A one-dimensional cluster ABC with contact forces

The real line holds one particle A of mass 4, one particle B of mass 2 and one particle C of mass 1. H = Σpᵢ²/2mᵢ + Σgᵢⱼδ(xᵢ − xⱼ) over three pairs (ħ = 1), where g(AB) = −1, g(AC) = −3 and g(BC) = −4. Is ABC stable, and where is the bottom E of its spectrum?

Decimal bounds, including those on the margin of stability, are rounded outwards (lower ones down, upper ones up). Percentages come from the printed bounds.

A pair of reduced mass μ has the cusp exp(−κ|x|), with κ = −μg: κ(AB) = 1 × 4/3 = 4/3, κ(AC) = 3 × 4/5 = 12/5 and κ(BC) = 4 × 2/3 = 8/3. So AB is bound at −½ × 4/3 × 1 = −2/3, AC is bound at −½ × 12/5 × 3 = −18/5 and BC is bound at −½ × 8/3 × 4 = −16/3.

Hall–Post: the internal kinetic energy is the sum of the pairs' relative ones with weights (mᵢ + mⱼ)/7, and each weight divides that pair's energy. That gives E ≥ −(2/3)/(6/7) − (18/5)/(5/7) − (16/3)/(3/7) = −4109/225 ≥ −18.2623.

Barta: E is at least the least Hψ/ψ of any positive ψ. The product ψ of the three cusps cancels every δ, and decays in each gap at the rate a = Σκ of the pairs spanning it. With vᵢ = −∂ᵢ ln ψ/mᵢ, the three orderings up to reflection have
ordering | a | v | Hψ/ψ = −Σ½mv² | probability
ABC | 56/15, 76/15 | −14/15, −2/3, 76/15 | −392/225 − 4/9 − 2888/225 = −676/45 | 5/16
ACB | 56/15, 4 | −14/15, −4/15, 2 | −392/225 − 8/225 − 4 = −52/9 | 19/48
BAC | 4, 76/15 | −2, −4/15, 76/15 | −4 − 32/225 − 2888/225 = −764/45 | 7/24
The least value, in BAC, proves E ≥ −764/45 ≥ −16.9778. The probabilities go as 1/Πa, and averaging gives E ≤ −179/15 ≤ −11.9333.

The v need not be a gradient. Squaring ∂ᵢ + mᵢvᵢ proves E ≥ −max Σ½mv² whenever the separation speeds of two neighbours, before and after their exchange, add up to at least −2g: 2 for AB, 6 for AC and 8 for BC. The optimum rounds to this, with v reversed and negated in mirror images.
ordering | v | Σ½mv²
ABC | −0.93, −0.46, 4.62 | 12.6136
ACB | −1.45, −0.02, 2.9 | 12.6152
BAC | −1.75, −0.22, 4.35 | 12.62055
In BAC, for instance, BA has 1.53 + 0.47 = 2 with ABC and AC has 4.57 + 1.43 = 6 with BCA. Hence E ≥ −12.62055.

For an upper bound, let the rate in a gap depend freely on the two groups that it separates: a = 4.4 for A–BC, 4.5 for B–AC and 4.7 for C–AB.
ordering | probability | v | Σ½mv² | contacts Σga
ABC | 0.3309 | −1.1, −0.15, 4.7 | 13.49 | −4.4 − 18.8 = −23.2
ACB | 0.3456 | −1.1, −0.1, 2.25 | 7.488 | −13.2 − 18 = −31.2
BAC | 0.3235 | −2.25, −0.05, 4.7 | 16.11 | −4.5 − 14.1 = −18.6
The unrounded entries give E ≤ −12.2132, and sums of 3, 8 and 24 such functions give −12.2760, −12.3276 and −12.3389 (0.51 s).

Against E ≤ −12.3389, relative gaps are 48% for Hall–Post, 38% for Barta and 2.3% for the unrounded v, whose bound is −12.6166 (30 ms). Uncertified, the optimum's multipliers (and the trial state) give probability 0.371 (0.342) to BAC, 0.350 (0.333) to ABC and 0.279 (0.325) to ACB, while ⟨δ⟩ is 2.59 (2.82) for AB, 3.23 (3.09) for AC and 3.24 (3.15) for BC.

Thresholds are −16/3 for A + BC, −18/5 for B + AC and −2/3 for C + AB. So ABC is stable, by at least 7.0055 and at most 7.2833, against A + BC.